Casimir inequalities for a spin-½ Heisenberg strip with four sites, two triangles and one pendant spin per cell

Each cell n ∈ ℤ has spins aₙ, bₙ, cₙ and dₙ of length ½ (ħ = 1), and

H = Σₙ [aₙ·bₙ + aₙ·dₙ + dₙ·aₙ₊₁ + aₙ·aₙ₊₁ + bₙ·cₙ + dₙ·dₙ₊₁].

Bound the ground-state energy per cell, e, in exact rationals by adding angular momenta.

Bounds and percentage ranges are rounded outwards (lower ends down, upper ends up), but a fraction's decimal after ≈ is rounded to the nearest. The gap and percentages come from the printed bounds.

Averaged over n, let x = ⟨aₙ·bₙ⟩, y = ⟨aₙ·dₙ + dₙ·aₙ₊₁⟩/2, z = ⟨aₙ·aₙ₊₁⟩, u = ⟨bₙ·cₙ⟩ and v = ⟨dₙ·dₙ₊₁⟩, so that e = x + 2y + z + u + v. A block here is two groups of spins, with one coupling inside each and one between them. The pairs in a group of total length A add up to [A(A + 1) − Σs(s + 1)]/2, and groups of lengths A ≥ B have a scalar product in [−B(A + 1), AB]. A block's lowest level, averaged over its images under the lattice's symmetries, is a linear inequality on the means, and a linear program combines these.

Single bonds give x ≥ −3/4, y ≥ −3/4, z ≥ −3/4, u ≥ −3/4 and v ≥ −3/4, so e ≥ −3/4 − 3/2 − 3/4 − 3/4 − 3/4 = −9/2 = −4.5.

Blocks of three spins:
- b₁·(a₁ + c₁) ≥ −½×(1 + 1), so x + u ≥ −1 (the last optimum had −3/2).
- (d₁ + a₂ + d₂)² ≥ 3/4 (spin ½ or more) puts its three pairs' sum at or above (3/4 − 3×3/4)/2, so 2y + v ≥ −3/4 (was −9/4).
- a₂·(a₁ + a₃) ≥ −½×(1 + 1), so z ≥ −1/2 (was −3/4).
Then e = (x + u) + (2y + v) + z ≥ −1 − 3/4 − 1/2 = −9/4 = −2.25. An optimal point is x = −1/4, y = −1/8, z = −1/2, u = −3/4, v = −1/2. Such blocks of four, five or six gain nothing in x, y, z, u and v alone.

Bring in the uncoupled p = ⟨aₙ·dₙ₊₁ + dₙ·aₙ₊₂⟩/2 and q = ⟨aₙ·aₙ₊₂⟩, which must cancel in the end:
- With a₁ + d₁ + d₂ + a₃ of length 0, 1 or 2, 4 a₂·(a₁ + d₁ + d₂ + a₃) + a₁·d₁ + a₁·d₂ + a₁·a₃ + d₁·d₂ + d₁·a₃ + d₂·a₃ is at least 0 − 3/2 = −3/2, −4 − 1/2 = −9/2 or −6 + 3/2 = −9/2, so 10y + 8z + v + 2p + q ≥ −9/2.
- With a₁ + d₁ of length 0 or 1, −2 a₃·(a₁ + d₁) + a₁·d₁ is at least 0 − 3/4 = −3/4 or −1 + 1/4 = −3/4, so y − 2p − 2q ≥ −3/4.
- (a₁ + a₂ + a₃)² ≥ 3/4 (spin ½ or more) puts its three pairs' sum at or above (3/4 − 3×3/4)/2, so 2z + q ≥ −3/4.
- d₂·(d₁ + d₃) ≥ −½×(1 + 1), so v ≥ −1/2.
Then e = (x + u) + (1/10)(10y + 8z + v + 2p + q) + (9/20)(2y + v) + (1/10)(y − 2p − 2q) + (1/10)(2z + q) + (9/20)v ≥ −1 − 9/20 − 27/80 − 3/40 − 3/40 − 9/40 = −173/80 = −2.1625. An optimal point is x = −17/40, y = −1/8, z = −33/80, u = −23/40, v = −1/2, p = 19/80, q = 3/40.

Bring in the uncoupled r = ⟨dₙ·dₙ₊₂⟩, which must cancel in the end:
- With d₁ + a₂ + a₃ + d₃ of length 0, 1 or 2, 4 d₂·(d₁ + a₂ + a₃ + d₃) + d₁·a₂ + d₁·a₃ + d₁·d₃ + a₂·a₃ + a₂·d₃ + a₃·d₃ is at least 0 − 3/2 = −3/2, −4 − 1/2 = −9/2 or −6 + 3/2 = −9/2, so 10y + z + 8v + 2p + r ≥ −9/2.
- With d₁ + a₂ of length 0 or 1, −2 d₃·(d₁ + a₂) + d₁·a₂ is at least 0 − 3/4 = −3/4 or −1 + 1/4 = −3/4, so y − 2p − 2r ≥ −3/4.
- (d₁ + d₂ + d₃)² ≥ 3/4 (spin ½ or more) puts its three pairs' sum at or above (3/4 − 3×3/4)/2, so 2v + r ≥ −3/4.
Then e = (x + u) + (9/77)(10y + 8z + v + 2p + q) + (5/77)(10y + z + 8v + 2p + r) + (9/154)(y − 2p − 2q) + (19/154)(y − 2p − 2r) + (2/11)(2v + r) ≥ −1 − 81/154 − 45/154 − 27/616 − 57/616 − 3/22 = −23/11 ≈ −2.0909. An optimal point is x = −59/132, y = −19/132, z = −53/132, u = −73/132, v = −53/132, p = 1/4, q = 7/132, r = 7/132.

All two-group blocks of up to six among nine consecutive spins (ordered a₁, b₁, c₁, d₁, a₂, …), with 23 unknowns, stay at −23/11. The uncoupled p, q and r were picked with hindsight, by trying subsets of the means in this program's certificate.

From above, take products of blocks in which two groups at full length are coupled to their least total spin. The projection theorem gives the moments, and a bond between blocks has their product. Periods of 1 and 2 cells were searched.
- Single spins, repeated every two cells: point a₁, c₁, b₂, d₂ up and b₁, d₁, a₂, c₂ down. Then x = −1/4, y = (2×1/4 − 2×1/4)/4 = 0, z = −1/4, u = −1/4 and v = −1/4, so e ≤ −1.
- Pairs, repeated every cell: couple b₁ with c₁ to a singlet, so that ⟨b₁·c₁⟩ = −3/4; likewise d₁ with a₂. Then x = 0, y = (−3/4 + 0)/2 = −3/8, z = 0, u = −3/4 and v = 0, so e ≤ −3/2 = −1.5.
- Up to five spins, repeated every two cells: couple b₁ with c₁ to a singlet, so that ⟨b₁·c₁⟩ = −3/4; likewise b₂ with c₂; couple d₁ + a₃ (spin 1) with a₂ + d₂ (spin 1) to a singlet, so that, for example, ⟨d₁·a₂⟩ = −1/2. Then x = 0, y = (−2×1/2 + 0 + 1/4)/4 = −3/16, z = (0 − 1/2)/2 = −1/4, u = −3/4 and v = (−1/2 + 0)/2 = −1/4, so e ≤ −13/8 = −1.625.

Numerically, weighted clusters of 13 spins certify e ≥ −1.918 (0.3 s for the best cluster tried), and a matrix-product state of bond dimension 32 certifies e ≤ −1.834 (0.9 s). The gap between the rational bounds −23/11 and −13/8 is 0.466, about 25% of |e| ≈ 1.834. By the numerical bounds, the rational lower bound's own error is 37 to 56% of that gap.

The matrix-product state has x = −0.249, y = −0.116, z = −0.315, u = −0.677, v = −0.361, p = 0.097, q = 0.093 and r = 0.106 (uncertified). Its excess over −23/11, which includes its own error, is the sum of each inequality's slack times its multiplier:

inequality | slack | multiplier | product
x + u ≥ −1 | 0.074 | 1 | 0.074
10y + 8z + v + 2p + q ≥ −9/2 | 0.746 | 9/77 | 0.087
10y + z + 8v + 2p + r ≥ −9/2 | 0.437 | 5/77 | 0.028
y − 2p − 2q ≥ −3/4 | 0.254 | 9/154 | 0.015
y − 2p − 2r ≥ −3/4 | 0.228 | 19/154 | 0.028
2v + r ≥ −3/4 | 0.134 | 2/11 | 0.024

These products, from the rounded means, add up to 0.256.